The equation of state of the mass-imbalanced Hubbard model on a branched chain with four sites per cell

Spin-½ electrons move on an infinite one-dimensional lattice with sites A, B, C and D in each cell. Each cell's bonds, with the far end's cell offset in brackets, are of two types:
  α: A–B, B–C
  β: B–D, B–D(1)
Coordination numbers are 1 for A and C, 4 for B, and 2 for D.

  H = Σ_bonds [−t↑ T↑_ij − t↓ T↓_ij] + Σ_sites U d_i,

with T↑_ij = c†_i↑ c_j↑ + h.c., T↓_ij = c†_i↓ c_j↓ + h.c., n_i = n_i↑ + n_i↓ and d_i = n_i↑ n_i↓. Here t↑ = 1, t↓ = 0.5 and U = 4. Let e(n) be the ground-state energy per site at n electrons per site. What do bounds on it prove about the chemical potential, the charge gap at n = 1/2 and phase separation?

Bounds are rounded outwards (lower ones down, upper ones up), and the lines' intercepts down; a tiny safety margin can shift even round values. Percentages come from the printed numbers.

Lower bounds come from Anderson's argument. In a symmetry-averaged state equivalent terms have equal means, so one cell of H − μ Σ n_i has the same mean as any cluster operator h with the same total coefficient for each type of term. That mean is at least the lowest level of h over all particle numbers. The equivalent sites are A ~ C. The coefficients are optimized on the sites A0 B0 C0 D0, and then on A0 B0 C0 D0 A1 B1 C1 D1, there with T_ij and S_i·S_j allowed on further pairs (T_ij = Σ_σ (c†_iσ c_jσ + h.c.) and S_i the spin at i), in 21 s a point. Sites are named by position, so B1 is site B of cell 1. Upper bounds are from matrix-product states of bond dimension up to 56. The gap between the two is given relative to the energy that the upper bound gains over uncorrelated sites, filled at random so as to minimize just the on-site terms.

At n = 1/2, with sites numbered from 1 as listed, the coefficients on four sites, at μ = 0, round to
  h = −(T↓_12 + T↓_23)/2 − T↓_24 − 2(T↑_12 + T↑_23)/2 − 2 T↑_24 + 8(d_1 + d_3)/2 + 4 d_2 + 4 d_4.
With 0, 1, 2, … electrons the lowest levels are about 0.00, −2.45, −2.810, −2.65, −1.93, 1.35, 5.19, 9.55, 16.00. The proved minimum gives e ≥ −2.8102/4 ≥ −0.7026.

The table's other lower bounds, including all those on 8 sites, come from separate certificates that are not shown. Unless stated otherwise, what follows uses the better lower bound in each row. Each certificate holds at every density, as a line of slope μ below e(n).
n | lower bound, 4 sites | lower bound, 8 sites | upper bound | uncorrelated sites | gap | the better bound's line
1/8 | −0.3063 | −0.3062 | −0.2865 | 0 | 6.9% | −0.0634 − 1.943n
1/4 | −0.6124 | −0.5001 | −0.4916 | 0 | 1.7% | −0.3124 − 0.751n
3/8 | −0.6575 | −0.5568 | −0.5186 | 0 | 7.4% | −0.3926 − 0.438n
1/2 | −0.7026 | −0.5735 | −0.5609 | 0 | 2.2% | −0.5655 − 0.016n
5/8 | −0.6828 | −0.5567 | −0.5337 | 0 | 4.3% | −0.658 + 0.162n
3/4 | −0.6631 | −0.5307 | −0.5120 | 0 | 3.7% | −0.7895 + 0.345n
7/8 | −0.5726 | −0.4551 | −0.4303 | 0 | 5.8% | −1.17 + 0.817n
1 | −0.4821 | −0.3193 | −0.3090 | 0 | 3.3% | −2.3203 + 2.001n
5/4 | 0.3369 | 0.4693 | 0.4985 | 1.0000 | 5.8% | −4.072 + 3.633n
Exactly, e(0) = 0 and e(2) = 4.

Since e is convex, its slopes on either side of n lie between those of any chords to a lower and a higher density. The best chords give:
  n = 1/8: μ ≥ (−0.3062 − 0)/0.125 ≥ −2.45 and μ ≤ (−0.4916 + 0.3062)/0.125 ≤ −1.48
  n = 1/4: μ ≥ (−0.5001 + 0.2865)/0.125 ≥ −1.71 and μ ≤ (−0.5609 + 0.5001)/0.25 ≤ −0.24
  n = 3/8: μ ≥ (−0.5568 + 0.4916)/0.125 ≥ −0.53 and μ ≤ (−0.5609 + 0.5568)/0.125 ≤ −0.03
  n = 1/2: μ ≥ (−0.5735 + 0.4916)/0.25 ≥ −0.33 and μ ≤ (−0.5120 + 0.5735)/0.25 ≤ 0.25
  n = 5/8: μ ≥ (−0.5567 + 0.5609)/0.125 ≥ 0.03 and μ ≤ (−0.5120 + 0.5567)/0.125 ≤ 0.36
  n = 3/4: μ ≥ (−0.5307 + 0.5609)/0.25 ≥ 0.12 and μ ≤ (−0.4303 + 0.5307)/0.125 ≤ 0.81
  n = 7/8: μ ≥ (−0.4551 + 0.5120)/0.125 ≥ 0.45 and μ ≤ (−0.3090 + 0.4551)/0.125 ≤ 1.17
  n = 1: μ ≥ (−0.3193 + 0.4303)/0.125 ≥ 0.88 and μ ≤ (0.4985 + 0.3193)/0.25 ≤ 3.28
  n = 5/4: μ ≥ (0.4693 + 0.3090)/0.25 ≥ 3.11 and μ ≤ (4 − 0.4693)/0.75 ≤ 4.71
The charge gap at n = 1/2, the jump of the slope, is at most 0.25 + 0.33 = 0.58. Chords cannot show that it is positive.

If two densities coexist, e is linear between them. That rules out these pairs, and any that enclose them:
  0 and 1/4: mixed with weights 1/2 and 1/2, they have energy at least −0.2501, but e(1/8) ≤ −0.2865;
  1/8 and 3/8: mixed with weights 1/2 and 1/2, they have energy at least −0.4315, but e(1/4) ≤ −0.4916;
  3/8 and 5/8: mixed with weights 1/2 and 1/2, they have energy at least −0.5568, but e(1/2) ≤ −0.5609;
  5/8 and 7/8: mixed with weights 1/2 and 1/2, they have energy at least −0.5059, but e(3/4) ≤ −0.5120;
  3/4 and 1: mixed with weights 1/2 and 1/2, they have energy at least −0.4250, but e(7/8) ≤ −0.4303;
  7/8 and 5/4: mixed with weights 2/3 and 1/3, they have energy at least −0.1470, but e(1) ≤ −0.3090;
  1 and 2: mixed with weights 3/4 and 1/4, they have energy at least 0.7605, but e(5/4) ≤ 0.4985.

At a given μ the density minimizes e − μn. A line a + sn and a trial value Φ of e − μn then require a + (s − μ)n ≤ Φ.
  At μ = −1 the state with n = 1/4 reaches −0.2416, so n ≥ (−0.2416 + 0.0634)/(−1.943 + 1) ≥ 0.18 and n ≤ (−0.2416 + 0.3926)/(−0.438 + 1) ≤ 0.27.
  At μ = 0.5 the state with n = 3/4 reaches −0.8870, so n ≥ (−0.8870 + 0.6580)/(0.162 − 0.5) ≥ 0.67 and n ≤ (−0.8870 + 1.1700)/(0.817 − 0.5) ≤ 0.90.
  At μ = 1.5 the state with n = 1 reaches −1.8090, so n ≥ (−1.8090 + 1.1700)/(0.817 − 1.5) ≥ 0.93 and n ≤ (−1.8090 + 2.3203)/(2.001 − 1.5) ≤ 1.03.
  At μ = 2.5 the state with n = 1 reaches −2.8090, so n ≥ (−2.8090 + 2.3203)/(2.001 − 2.5) ≥ 0.97 and n ≤ (−2.8090 + 4.0720)/(3.633 − 2.5) ≤ 1.12.